Bound states of a network with five attractive vertices and one lead

The wires are AB, AC, AD, BE, BF, CD, DF, EF of length 1. A half-infinite lead starts at C. A continuous ψ has the energy ∫ψ′² + Σαψ(vertex)², with α = −2 at B, D, E and F; α = −1 at C; α = 0 at A. Count the levels λ = −κ² below the continuum, and bound them.

Bounds on λ and κ are rounded outwards (lower ones down, upper ones up), and for the supersolution κ coth κℓ is rounded down and κ/sinh κℓ up. Percentages and factors come from the printed bounds, and are rounded up.

For given vertex values, named after the vertices, the least energy is approached with ψ linear on the wires and nearly constant on the leads:

3A² + B² + C² + D² + F² − 2AB − 2AC − 2AD − 2BE − 2BF − 2CD − 2DF − 2EF
= (C − A − D)² + 2(A − B/2 − D)² − 2(D + B/2 + F/2)² + (B − E − F/2)² − (E + 3F/2)² + (7/2)F².

With two negative squares, there are exactly two negative levels.

Cutting every wire at its midpoint lowers all levels, and forcing ψ = 0 at a vertex's neighbours raises the lowest. Either way, each attractive vertex is left at the centre of a star, whose κ solves one equation.

vertex | cut star | pinned star
B, D, F | κ[3 tanh(κ/2)] = 2, κ ≤ 1.223 | unbound: Σ1/ℓ = 3 ≥ 2
C | κ[1 + 2 tanh(κ/2)] = 1, κ ≤ 0.624 | unbound: Σ1/ℓ = 2 ≥ 1
E | κ[2 tanh(κ/2)] = 2, κ ≤ 1.544 | unbound: Σ1/ℓ = 2 ≥ 2

So λ₁ ≥ −2.39. No pinned star binds, though the network does.

For given vertex values, the least energy plus κ²∫ψ² is a quadratic form. Its matrix Q has the diagonal α + κ×(leads) + Σκ coth κℓ and the off-diagonals −κ/sinh κℓ. At κ = 1.25, (κ coth κℓ, κ/sinh κℓ) is (1.473, 0.781) for ℓ = 1. Rounded down and applied to (10, 31, 7, 17, 53, 33), Q gives

A: 4.419×10 − 0.781×(31 + 7 + 17) = 1.235
B: 2.419×31 − 0.781×(10 + 53 + 33) = 0.013
C: 3.196×7 − 0.781×(10 + 17) = 1.285
D: 2.419×17 − 0.781×(10 + 7 + 33) = 2.073
E: 0.946×53 − 0.781×(31 + 33) = 0.154
F: 2.419×33 − 0.781×(31 + 17 + 53) = 0.946

Such a positive vector with no negative row (a supersolution) makes Q positive semidefinite, so λ₁ ≥ −1.5625. In general Q has one negative pivot for each level below −κ². Take the pivots from A to F.

At κ = 1.242 they are 4.40, 2.27, 3.03, 1.97, 0.663, 0.0078, and at 1.241 the negative one is F's −0.0036, so −1.5426 ≤ λ₁ ≤ −1.5400.
At κ = 0.531 they are 3.28, 0.999, 1.36, −0.340, 0.020, 0.802, and at 0.53 the negative ones are D's −0.34 and F's −1.9, so −0.2820 ≤ λ₂ ≤ −0.2809.

Against those upper bounds, κ² of the deepest cut stars overstates the binding energies by at most 55% and a factor of 5.4, and the supersolution, with κ set just above the numerical ground state's, overstates the first by at most 1.5%.

With R the inverse of the zero-energy form's matrix, changing one α by −1/Rᵥᵥ makes that form singular, and a level passes through zero.

vertex | α | Rᵥᵥ | the count becomes
A | 0 | 1/14 | 3 for α < −14
B | −2 | 2/7 | 3 for α < −11/2
C | −1 | −3/7 | 1 for α ≥ 4/3
D | −2 | −1/2 | 1 for α ≥ 0
E | −2 | −5/14 | 1 for α ≥ 4/5
F | −2 | 2/7 | 3 for α < −11/2